A particle in a wavy disc with the harmonics 2, 4 and 6

A hard wall follows (0.6ρ cos t, ρ sin t), with ρ = 1 − 0.2 cos 2t + 0.05 cos 4t + 0.02 cos 6t. Bound the lowest eigenvalue λ of the continuum −∇² inside.

Bounds, including those on the sums u and v, are rounded outwards (lower ones down, upper ones up). Percentages come from the printed bounds.

The area is 0.61287π, so Faber–Krahn gives λ ≥ 9.436. In polar coordinates, these two sums solve −∇²ψ = k²ψ exactly, for k = 3.54 and 3.75:

u = J₀(3.54r) − J₂(3.54r) cos 2θ + 1.2 J₄(3.54r) cos 4θ + 3.9 J₆(3.54r) cos 6θ
v = J₀(3.75r) − 0.92 J₂(3.75r) cos 2θ + 0.76 J₄(3.75r) cos 4θ + 3 J₆(3.75r) cos 6θ

Along the part of the wall that symmetry doesn't repeat, with each term rounded to three decimals and left out if that gives zero:

t | r, θ | u on the wall | v on the wall
0° | 0.522, 0.0° | 0.312 − 0.318 + 0.031 + 0.003 = 0.028 | 0.248 − 0.316 + 0.024 + 0.003 = −0.041
7.5° | 0.526, 12.4° | 0.303 − 0.292 + 0.021 + 0.001 = 0.033 | 0.239 − 0.290 + 0.016 + 0.001 = −0.034
15° | 0.541, 24.1° | 0.274 − 0.222 − 0.004 − 0.003 = 0.045 | 0.208 − 0.220 − 0.003 − 0.003 = −0.018
22.5° | 0.569, 34.6° | 0.216 − 0.126 − 0.031 − 0.004 = 0.055 | 0.148 − 0.124 − 0.024 − 0.005 = −0.005
30° | 0.617, 43.9° | 0.120 − 0.015 − 0.055 − 0.001 = 0.049 | 0.049 − 0.015 − 0.043 − 0.001 = −0.010
37.5° | 0.688, 52.0° | −0.017 + 0.105 − 0.072 + 0.010 = 0.026 | −0.088 + 0.101 − 0.055 + 0.010 = −0.032
45° | 0.783, 59.0° | −0.174 + 0.224 − 0.069 + 0.029 = 0.010 | −0.238 + 0.210 − 0.052 + 0.030 = −0.050
52.5° | 0.893, 65.3° | −0.310 + 0.315 − 0.029 + 0.050 = 0.026 | −0.355 + 0.284 − 0.021 + 0.052 = −0.040
60° | 1.004, 70.9° | −0.387 + 0.355 + 0.060 + 0.045 = 0.073 | −0.402 + 0.301 + 0.044 + 0.046 = −0.011
67.5° | 1.100, 76.0° | −0.402 + 0.344 + 0.179 − 0.018 = 0.103 | −0.386 + 0.269 + 0.128 − 0.019 = −0.008
75° | 1.172, 80.9° | −0.383 + 0.308 + 0.292 − 0.131 = 0.086 | −0.343 + 0.220 + 0.205 − 0.131 = −0.049
82.5° | 1.216, 85.5° | −0.360 + 0.277 + 0.370 − 0.240 = 0.047 | −0.307 + 0.180 + 0.257 − 0.238 = −0.108
90° | 1.230, 90.0° | −0.351 + 0.264 + 0.397 − 0.284 = 0.026 | −0.293 + 0.166 + 0.274 − 0.282 = −0.135

A fine grid with a bound on the second derivative proves u ≥ 0.0094 and v ≤ −0.0030 on the whole wall. As v(0) = 1, a nodal domain of v lies inside, so λ ≤ 3.75² = 14.0625. If u were negative somewhere inside, that nodal domain would have the level 3.54², and so by Faber–Krahn an area of at least 0.4614π. For r ≤ 0.4, |Jₘ(x)| ≤ (x/2)ᵐ/m! gives u ≥ J₀(1.416) − 0.264 > 0. The remaining area 0.45287π is too small. So u is positive, and by Barta λ ≥ 3.54² = 12.5316. Linear programs for the coefficients, which must leave a margin for the gaps in the grid, give:

highest order | lower | upper | gap/upper | time
0 | 3.82 | none found | – | 0.1 s
2 | 11.5 | 14.9 | 23% | 0.4 s
4 | 12.5 | 14.4 | 13% | 0.3 s
8 | 13.20 | 13.64 | 3.2% | 0.6 s
14 | 13.33 | 13.49 | 1.2% | 0.8 s
22 | 13.34 | 13.49 | 1.1% | 1.0 s
34 | 13.34 | 13.48 | 1.0% | 2.1 s

The best lower bound, 13.34, beats Faber–Krahn by 41%.